Is there a bond in the 9iφ state of CH⁶⁺?

An electron in ℝ³ has H = −½Δ − 6/r_A − 1/r_B in atomic units, with A and B fixed R apart. In ξ = (r_A+r_B)/R and η = (r_B−r_A)/R, the level that becomes 9i in the united atom, 9iφ, has axial angular momentum m = 3, 2 nodes in ξ and 3 nodes in η. With its energy E(R), does W = E + 6/R have a well, or dip under its limit at infinite R?

Bounds are rounded outwards (lower ones down, upper ones up), with distances after "good to" rounded up. The percentage and the limit on t come from the printed numbers, and are rounded down.

6fφ, 7gφ, 8hφ and 9iφ never cross, so at large R they end at −1/2 (n = 6 on A), −18/49 (n = 7 on A), −9/32 (n = 8 on A) and −2/9 (n = 9 on A), 9iφ with parabolic numbers n₁ = 2, n₂ = 3. There W ≈ −2/9 + 5/R − 9/(4R²) + 333/(4R³) (uncertified), which repels at long range through the charges 1 and 5 of the fragments.

With E = −2p²/R², 2r_Ar_B(H−E) is the sum of X = −∂(ξ²−1)∂ + 9/(ξ²−1) + p²(ξ²−1) − 7Rξ on ξ > 1 and Y = −∂(1−η²)∂ + 9/(1−η²) + p²(1−η²) − 5Rη on |η| < 1. X's third eigenvalue α and Y's fourth β grow with p and cancel at the level, so 9iφ lies above a trial energy exactly when α + β > 0 there. On Laguerre and Legendre series, X and Y are diagonal plus a sum of squares. Dropping the squares beyond a cut gives exact floors under α and β, and zeroing the coefficients beyond it gives ceilings. At R = 98, cuts at N Laguerre and L Legendre terms give:
N | L | W ≥ | W ≤ | above −2/9?
4 | 17 | −0.3680 | −0.1301 | undecided
4 | 19 | −0.2957 | −0.1452 | undecided
4 | 21 | −0.2508 | −0.1570 | undecided
4 | 24 | −0.1890 | −0.1675 | yes
4 | 27 | −0.1743 | −0.1708 | yes
4 | 30 | −0.1718 | −0.1712 | yes

By the virial theorem the product RE falls as R grows, with slope −⟨−½Δ⟩. So a floor under E at R keeps W ≥ −2/9 inwards as far as (RE + 6)/(−2/9). From R = 120:
E(120) ≥ −0.231, so RW ≥ 120×(−0.231) + 6 = −21.72, good to 98.
E(98) ≥ −0.233, so RW ≥ 98×(−0.233) + 6 = −16.834, good to 76.
E(76) ≥ −0.236, so RW ≥ 76×(−0.236) + 6 = −11.936, good to 54.
E(54) ≥ −0.241, so RW ≥ 54×(−0.241) + 6 = −7.014, good to 32.
E(32) ≥ −0.254, so RW ≥ 32×(−0.254) + 6 = −2.128, good to 10.
E(10) ≥ −0.295, so RW ≥ 10×(−0.295) + 6 = 3.05, which isn't negative.
These 6 steps (60 ms) prove W ≥ −2/9 for all R ≤ 120. They exclude neither a well above −2/9 nor one beyond 120. The 5/R alone would allow steps of 5/(2/9) ≈ 22.5; the first is 22, and the shortest but the last 22.

At R = 98, E ≤ −0.23257 lies at least 0.0103 under −2/9, which is at least 16.8% of the repulsion 6/98. Multiplying both charges by t and dividing R by t multiplies E by t² and the repulsion by t³, so 9iφ would dip under its limit for t < 0.168.